Temple's inequality for the three-state quantum Potts model on an open chain of three sites

The bonds ⟨ij⟩ are 1–2, 2–3. Each site has one of three colours. A bond with equal colours has energy J, and each change of one site's colour has amplitude −h. Enclose the lowest eigenvalue E₀ for
  (a) J = −3; h = 1
  (b) J = −2; h = 1 on site 2 and 3 elsewhere

Bounds on energies and overlaps are rounded outwards (lower ones down, upper ones up). Percentages come from the rounded numbers as printed.

(a) No off-diagonal element is positive, so by Perron–Frobenius some ground state is nonnegative and has every symmetry. Up to the site permutation (1 3), and renaming the colours, the amplitudes (with their weights) are ψ₁ on AAA (3), ψ₂ on AAB (12), ψ₃ on ABA (6), ψ₄ on ABC (6). The weight w counts the configurations that share an amplitude. H is symmetric for the squared norm Σ wψ², and ⟨H⟩ = Σ wψ(Hψ)/Σ wψ². On the amplitudes, H acts as
  (Hψ)₁ = −6ψ₁ − 4ψ₂ − 2ψ₃
  (Hψ)₂ = −ψ₁ − 5ψ₂ − ψ₃ − 2ψ₄
  (Hψ)₃ = −ψ₁ − 2ψ₂ − ψ₃ − 2ψ₄
  (Hψ)₄ = −4ψ₂ − 2ψ₃

Delete row and column 2. What is left maps (3, 1, 1) to (−20, −6, −2), so none of its levels is below the smallest entry-by-entry ratio of the second vector to the first (Barta). By interlacing, the second level of these equations is at least β = −20/3. Then ⟨(H − E₀)(H − β)⟩ ≥ 0 gives E₀ ≥ ⟨H⟩ − σ²/(β − ⟨H⟩), for a state of variance σ² with ⟨H⟩ < β (Temple), while E₀ ≤ ⟨H⟩.

ψ = (4, 2, 1, 1) has Hψ = (−34, −17, −11, −10), and
  ⟨ψ|ψ⟩ = 48 + 48 + 6 + 6 = 108
  ⟨ψ|Hψ⟩ = −408 − 408 − 66 − 60 = −942
  ⟨Hψ|Hψ⟩ = 3468 + 3468 + 726 + 600 = 8262
So ⟨H⟩ = −942/108 = −157/18 ≤ −8.7222 and σ² = 8262/108 − (942/108)² ≈ 0.4228. In terms of the three sums, Temple's bound is (β⟨ψ|Hψ⟩ − ⟨Hψ|Hψ⟩)/(β⟨ψ|ψ⟩ − ⟨ψ|Hψ⟩), so E₀ ≥ [−(20/3)·(−942) − 8262]/[−(20/3)·108 + 942] = −991/111 ≥ −8.9280.

ψ = (15, 8, 5, 5) has Hψ = (−132, −70, −46, −42), and
  ⟨ψ|ψ⟩ = 675 + 768 + 150 + 150 = 1743
  ⟨ψ|Hψ⟩ = −5940 − 6720 − 1380 − 1260 = −15300
  ⟨Hψ|Hψ⟩ = 52272 + 58800 + 12696 + 10584 = 134352
So ⟨H⟩ = −15300/1743 = −5100/581 ≤ −8.7779 and σ² = 134352/1743 − (15300/1743)² ≈ 0.0282. Then E₀ ≥ [−(20/3)·(−15300) − 134352]/[−(20/3)·1743 + 15300] = −1011/115 ≥ −8.7914. This state's squared overlap with the ground state is at least (β − ⟨H⟩)/(β − E₀) (Eckart), and so by the lower bound at least 0.993.

Hence −8.7914 ≤ E₀ ≤ −8.7779, a gap of 0.49% of the trial energy's depth below the best unsymmetrized configuration (at −6). Numerically (uncertified) E₀ ≈ −8.7811, so the lower bound has 76% of the slack.

(b) Now
  (Hψ)₁ = −4ψ₁ − 12ψ₂ − 2ψ₃
  (Hψ)₂ = −3ψ₁ − 6ψ₂ − 3ψ₃ − 4ψ₄
  (Hψ)₃ = −ψ₁ − 6ψ₂ − ψ₃ − 6ψ₄
  (Hψ)₄ = −8ψ₂ − 6ψ₃

Delete row and column 2. What is left maps (3, 5, 4) to (−22, −32, −30), so β = −15/2.

ψ = (4, 3, 3, 3) has Hψ = (−58, −51, −43, −42), and
  ⟨ψ|ψ⟩ = 48 + 108 + 54 + 54 = 264
  ⟨ψ|Hψ⟩ = −696 − 1836 − 774 − 756 = −4062
  ⟨Hψ|Hψ⟩ = 10092 + 31212 + 11094 + 10584 = 62982
So ⟨H⟩ = −4062/264 = −677/44 ≤ −15.3863 and σ² = 62982/264 − (4062/264)² ≈ 1.8280. Then E₀ ≥ [−(15/2)·(−4062) − 62982]/[−(15/2)·264 + 4062] ≥ −15.6182.

ψ = (7, 6, 5, 5) has Hψ = (−110, −92, −78, −78), and
  ⟨ψ|ψ⟩ = 147 + 432 + 150 + 150 = 879
  ⟨ψ|Hψ⟩ = −2310 − 6624 − 2340 − 2340 = −13614
  ⟨Hψ|Hψ⟩ = 36300 + 101568 + 36504 + 36504 = 210876
So ⟨H⟩ = −13614/879 = −4538/293 ≤ −15.4880 and σ² = 210876/879 − (13614/879)² ≈ 0.0246. Then E₀ ≥ [−(15/2)·(−13614) − 210876]/[−(15/2)·879 + 13614] ≥ −15.4912. This state's squared overlap with the ground state is at least 0.999.

Hence −15.4912 ≤ E₀ ≤ −15.4880, a gap of 0.028% of the trial energy's depth below the best unsymmetrized configuration (at −4). Numerically E₀ ≈ −15.48939, so the lower bound has 57% of the slack.